Which solvable potential comes closest to a rounded exponential well?

In the continuum in three dimensions, H = −∇² + V(r) (ħ = 1, mass ½), with V(r) = −4(1 + r)e^(−r). With n radial nodes, bound the levels (n = 0, ℓ = 0), (n = 0, ℓ = 1) and (n = 1, ℓ = 0) by pointwise comparison with solvable potentials. Errors, in brackets, are relative to the binding energy.

Bounds are rounded outwards (lower ones down, upper ones up); bounds on U − W may have an extra margin. Errors and the gap come from the printed numbers.

Let U be V plus the centrifugal term. If U − W ≥ c everywhere, min–max puts each level above c plus W's level, and U − W ≤ c puts it below. Each c is proved in interval arithmetic, for rounded parameters. Only some of the forms tried are listed. On each side the last is the best, leaving aside any that barely improves on a simpler one. Errors are measured from the middle of the node count's interval.

For n = 0, ℓ = 0, U = −4(1 + r)e^(−r), and a validated node count gives −1.4799 < E < −1.4798.
- The Coulomb form, W = s(s − 1)/r² − b/r, has the level −b²/(2n + 2s)². With s = 1 and b = 1.79: W = −1.79/r and U − W ≥ −1.169, tightest at r ≈ 1.1. Adding −(1.79/2)² ≈ −0.80103 gives E ≥ −1.98 (34%).
- The Pöschl–Teller form, W = α²s(s − 1)/sinh²(αr) − α²b(b + 1) sech²(αr), has the level −α²(b − s − 2n)² if b > s + 2n. With α = 0.56, s = 0.98 and b = 2.81: W = −0.00614656/sinh²(0.56r) − 3.35743296 sech²(0.56r) and U − W ≥ −0.4564, tightest at r ≈ 0.54 and 1.9. Adding −(0.56·1.83)² ≈ −1.0502 gives E ≥ −1.507 (1.8%).
- From below, the search found no gain from moving s away from 1 in the Coulomb form.
- The oscillator form, W = s(s − 1)/r² + b²r², has the level b(4n + 2s + 1). With s = 1 and b = 0.668: W = 0.446224r² and U − W ≤ −3.235, tightest at r ≈ 1.5. Adding 0.668·3 ≈ 2.004 gives E ≤ −1.23 (17%).
- Pöschl–Teller, with α = 0.49, s = 1 and b = 3.44: W = −3.66719136 sech²(0.49r) and U − W ≤ 0.0001, tightest at r ≈ 1.4 and ∞. Adding −(0.49·2.44)² ≈ −1.4295 gives E ≤ −1.429 (3.4%).
- From above, the search found no gain from moving s away from 1 in the oscillator form.
The gap is 5.3%. This is how far the two best curves lie from U:
r | 0.37 | 0.79 | 1.4 | 2.2 | 3.3
probability inside r | 2% | 15% | 50% | 84% | 98%
Pöschl–Teller, below | 0.030 | 0.014 | 0.014 | 0.011 | 0.140
Pöschl–Teller, above | 0.236 | 0.081 | 0.0003 | 0.054 | 0.100

For n = 0, ℓ = 1, U = −4(1 + r)e^(−r) + 2/r², and a validated node count gives −0.4344 < E < −0.4343.
- Pöschl–Teller, with α = 0.48, s = 1.93 and b = 3.27: W = 0.41354496/sinh²(0.48r) − 3.21705216 sech²(0.48r) and U − W ≥ −0.0323, tightest at r ≈ 1.1 and 2.8. Adding −(0.48·1.34)² ≈ −0.41371 gives E ≥ −0.447 (2.9%).
- Oscillator, with s = 2 and b = 0.409: W = 2/r² + 0.167281r² and U − W ≤ −2.1945, tightest at r ≈ 2.5. Adding 0.409·5 ≈ 2.0450 gives E ≤ −0.149 (66%).
- Kratzer, with s = 2.86 and b = 7.58: W = 5.3196/r² − 7.58/r and U − W ≤ 1.3613, tightest at r ≈ 1.2 and 3.0. Adding −(7.58/5.72)² ≈ −1.7561 gives E ≤ −0.394 (9.3%).
- Pöschl–Teller, with α = 0.47, s = 2 and b = 3.41: W = 0.4418/sinh²(0.47r) − 3.32191629 sech²(0.47r) and U − W ≤ 0.0278, tightest at r ≈ 2.1 and 6.7. Adding −(0.47·1.41)² ≈ −0.4392 gives E ≤ −0.411 (5.4%).

For n = 1, ℓ = 0, U = −4(1 + r)e^(−r), and a validated node count gives −0.1056 < E < −0.1055.
- Pöschl–Teller, with α = 0.46, s = 0.95 and b = 3.67: W = −0.010051/sinh²(0.46r) − 3.62659124 sech²(0.46r) and U − W ≥ −0.0205, tightest at r ≈ 0.58 and 4.5. Adding −(0.46·0.72)² ≈ −0.1097 gives E ≥ −0.131 (24%).
- Pöschl–Teller, with α = 0.45, s = 1 and b = 3.58: W = −3.320271 sech²(0.45r) and U − W ≤ 0.0001, tightest at r ≈ 2.3 and ∞. Adding −(0.45·0.58)² ≈ −0.0681 gives E ≤ −0.068 (36%).

By these comparisons, the step from (n = 0, ℓ = 1) up to (n = 1, ℓ = 0) is between 0.280 and 0.379, which proves their order.